Anticommutation bounds for the XY model on an 8-site fragment of the body-centred cubic lattice

With Pauli matrices X, Y, Z on 8 sites, H is the sum of
3XᵢXⱼ + YᵢYⱼ on i–j = 1–3, 1–4, 2–3, 2–4, 2–5, 2–6, 3–7, 4–7, 5–7, 5–8, 6–7, 6–8
Bound its lowest eigenvalue E₀.

Bounds, including those on the stars' eigenvalues, are rounded outwards (lower ones down, upper ones up). Percentages come from the printed bounds.

The 24 terms alone give E₀ ≥ −12×3 − 12×1 = −48. If strings P anticommute in pairs, (Σ cP)² = Σ c². Split H into such groups, and add up their minima:
  3X₁X₃ + Y₃Y₇ ≥ −√10
  Y₁Y₃ + 3X₃X₇ ≥ −√10
  3X₁X₄ + Y₄Y₇ ≥ −√10
  Y₁Y₄ + 3X₂X₄ ≥ −√10
  3X₂X₃ + Y₂Y₄ ≥ −√10
  Y₂Y₃ + 3X₂X₆ ≥ −√10
  3X₂X₅ + Y₅Y₇ ≥ −√10
  Y₂Y₅ + 3X₅X₇ ≥ −√10
  Y₂Y₆ + 3X₆X₇ ≥ −√10
  3X₄X₇ + Y₆Y₇ ≥ −√10
  3X₅X₈ + Y₆Y₈ ≥ −√10
  Y₅Y₈ + 3X₆X₈ ≥ −√10
So E₀ ≥ −12×√10 ≥ −37.948.

Or split H into stars, each with half of each of one site's bonds. Their lowest eigenvalues are at least −3.163 for {1,8}, −6.114 for {2,7} and −4.646 for {3,4,5,6}, so E₀ ≥ −37.138.

From above, take a stabilizer state with X₁X₃ = X₁X₄ = X₂X₃ = X₂X₅ = X₂X₆ = X₃X₇ = X₅X₈ = −1. Then X₂X₄ = X₁X₃·X₁X₄·X₂X₃ = −1, X₄X₇ = X₁X₃·X₁X₄·X₃X₇ = −1, X₅X₇ = X₂X₃·X₂X₅·X₃X₇ = −1, X₆X₇ = X₂X₃·X₂X₆·X₃X₇ = −1 and X₆X₈ = X₂X₅·X₂X₆·X₅X₈ = −1. The other 12 terms average 0, as each anticommutes with one of these (Y₁Y₃ with X₁X₄, Y₁Y₄ with X₁X₃, Y₂Y₃ with X₁X₃, Y₂Y₄ with X₁X₄, Y₂Y₅ with X₂X₃, Y₂Y₆ with X₂X₃, Y₃Y₇ with X₁X₃, Y₄Y₇ with X₁X₄, …). So E₀ ≤ −12×3 = −36.

Diagonalization certifies −36.51563 ≤ E₀ ≤ −36.51562. Relative to that upper bound, the groups are 3.9% off, the stars 1.7% and the stabilizer state 1.4%. A moment bound minimizes ⟨H⟩ requiring only ⟨O†O⟩ ≥ 0, for O in the span of 1 and:
  the 24 single Paulis (24 moments after symmetry): no gain over −48
  the 24 terms, knowing only which anticommute (Lovász): E₀ ≥ −37.948, 3.9% off
  the terms, with their true products (31 moments): E₀ ≥ −37.948, 3.9% off
  + all strings on a site or bond (99 moments, 0.1 s): E₀ ≥ −36.613, 0.27% off
  + products of touching terms (174 moments, 0.6 s): E₀ ≥ −36.5166, 0.0027% off
  + products of any two terms (289 moments, 5 s): E₀ ≥ −36.5157, <0.001% off

Uncertified means of each type of term:
term | Lovász | last relaxation | a ground state
XX | −0.949 | −0.984 | −0.984
YY | −0.316 | −0.091 | −0.091